Anticommutation bounds for the XYZ model on a 10-site fragment of the triangular lattice

With Pauli matrices X, Y, Z on 10 sites, H is the sum of
XᵢXⱼ + 2YᵢYⱼ − 3ZᵢZⱼ on i–j = 1–2, 1–3, 2–3, 3–4, 3–5, 4–5, 5–6, 6–7, 6–8, 7–8, 8–9, 8–10, 9–10
Bound its lowest eigenvalue E₀.

Bounds, including those on the stars' eigenvalues, are rounded outwards (lower ones down, upper ones up). Percentages come from the printed bounds.

The 39 terms alone give E₀ ≥ −13×1 − 13×2 − 13×3 = −78. If strings P anticommute in pairs, (Σ cP)² = Σ c². Split H into such groups, and add up their minima:
  X₁X₂ + 2Y₁Y₃ − 3Z₂Z₃ ≥ −√14
  2Y₁Y₂ − 3Z₁Z₃ + X₂X₃ ≥ −√14
  −3Z₁Z₂ + X₁X₃ + 2Y₂Y₃ ≥ −√14
  X₃X₄ − 3Z₃Z₅ + 2Y₄Y₅ ≥ −√14
  2Y₃Y₄ + X₃X₅ − 3Z₄Z₅ ≥ −√14
  −3Z₃Z₄ + 2Y₃Y₅ + X₄X₅ ≥ −√14
  X₅X₆ ≥ −1
  2Y₅Y₆ − 3Z₆Z₇ ≥ −√13
  −3Z₅Z₆ + X₆X₇ + 2Y₆Y₈ ≥ −√14
  2Y₆Y₇ + X₆X₈ − 3Z₇Z₈ ≥ −√14
  −3Z₆Z₈ + X₇X₈ + 2Y₈Y₉ ≥ −√14
  2Y₇Y₈ − 3Z₈Z₉ + X₈X₁₀ ≥ −√14
  X₈X₉ − 3Z₈Z₁₀ + 2Y₉Y₁₀ ≥ −√14
  2Y₈Y₁₀ − 3Z₉Z₁₀ ≥ −√13
  X₉X₁₀ ≥ −1
So E₀ ≥ −11×√14 − 2×1 − 2×√13 ≥ −50.370.

Halving some terms between two groups does better:
  X₁X₂ − 1.5Z₁Z₃ + Y₂Y₃ ≥ −√4.25
  2Y₁Y₂ + X₁X₃ − 3Z₂Z₃ ≥ −√14
  −3Z₁Z₂ + 2Y₁Y₃ + X₂X₃ ≥ −√14
  −1.5Z₁Z₃ + Y₂Y₃ + X₃X₄ ≥ −√4.25
  2Y₃Y₄ − 3Z₃Z₅ + X₄X₅ ≥ −√14
  −3Z₃Z₄ + X₃X₅ + 2Y₄Y₅ ≥ −√14
  2Y₃Y₅ − 3Z₄Z₅ + X₅X₆ ≥ −√14
  2Y₅Y₆ − 3Z₆Z₇ + 0.5X₆X₈ ≥ −√13.25
  −3Z₅Z₆ + 2Y₆Y₇ + 0.5X₆X₈ ≥ −√13.25
  X₆X₇ − 3Z₆Z₈ + 2Y₇Y₈ ≥ −√14
  2Y₆Y₈ − 3Z₇Z₈ + 0.5X₈X₁₀ ≥ −√13.25
  X₇X₈ − 1.5Z₈Z₉ + Y₈Y₁₀ ≥ −√4.25
  X₈X₉ − 3Z₈Z₁₀ + 2Y₉Y₁₀ ≥ −√14
  2Y₈Y₉ + 0.5X₈X₁₀ − 3Z₉Z₁₀ ≥ −√13.25
  −1.5Z₈Z₉ + Y₈Y₁₀ + X₉X₁₀ ≥ −√4.25
So E₀ ≥ −4×√4.25 − 7×√14 − 4×√13.25 ≥ −48.999.

Or split H into stars, each with half of each of one site's bonds. Their lowest eigenvalues are at least −3.202 for {1,2,4,7,9,10}, −6.15 for {3,8} and −4.733 for {5,6}, so E₀ ≥ −40.978.

From above, take a stabilizer state with Z₁Z₂ = Z₁Z₃ = Z₃Z₄ = Z₃Z₅ = Z₅Z₆ = Z₆Z₇ = Z₆Z₈ = Z₈Z₉ = Z₈Z₁₀ = +1. Then Z₂Z₃ = Z₁Z₂·Z₁Z₃ = +1, Z₄Z₅ = Z₃Z₄·Z₃Z₅ = +1, Z₇Z₈ = Z₆Z₇·Z₆Z₈ = +1 and Z₉Z₁₀ = Z₈Z₉·Z₈Z₁₀ = +1. The other 26 terms average 0, as each anticommutes with one of these (X₁X₂ with Z₁Z₃, Y₁Y₂ with Z₁Z₃, X₁X₃ with Z₁Z₂, Y₁Y₃ with Z₁Z₂, X₂X₃ with Z₁Z₂, Y₂Y₃ with Z₁Z₂, X₃X₄ with Z₁Z₃, Y₃Y₄ with Z₁Z₃, …). So E₀ ≤ −13×3 = −39.

Diagonalization certifies −39.51728 ≤ E₀ ≤ −39.51727. Relative to that upper bound, the groups are 24% off, the stars 3.7% and the stabilizer state 1.3%. A moment bound minimizes ⟨H⟩ requiring only ⟨O†O⟩ ≥ 0, for O in the span of 1 and:
  the 30 single Paulis (51 moments after symmetry): E₀ ≥ −60.001, 52% off
  the 39 terms, knowing only which anticommute (Lovász): E₀ ≥ −48.787, 23% off
  the terms, with their true products (213 moments): E₀ ≥ −39.708, 0.48% off
  + all strings on a site or bond (429 moments, 0.2 s): E₀ ≥ −39.631, 0.29% off
  + products of touching terms (1107 moments, 3 s): E₀ ≥ −39.5176, <0.001% off
  + products of any two terms (4239 moments, 240 s): E₀ ≥ −39.5173, <0.001% off

Uncertified means of each type of term:
term | Lovász | last relaxation | a ground state
XX | −0.281 | 0.081 | 0.081
YY | −0.536 | −0.077 | −0.077
ZZ | 0.800 | 0.989 | 0.989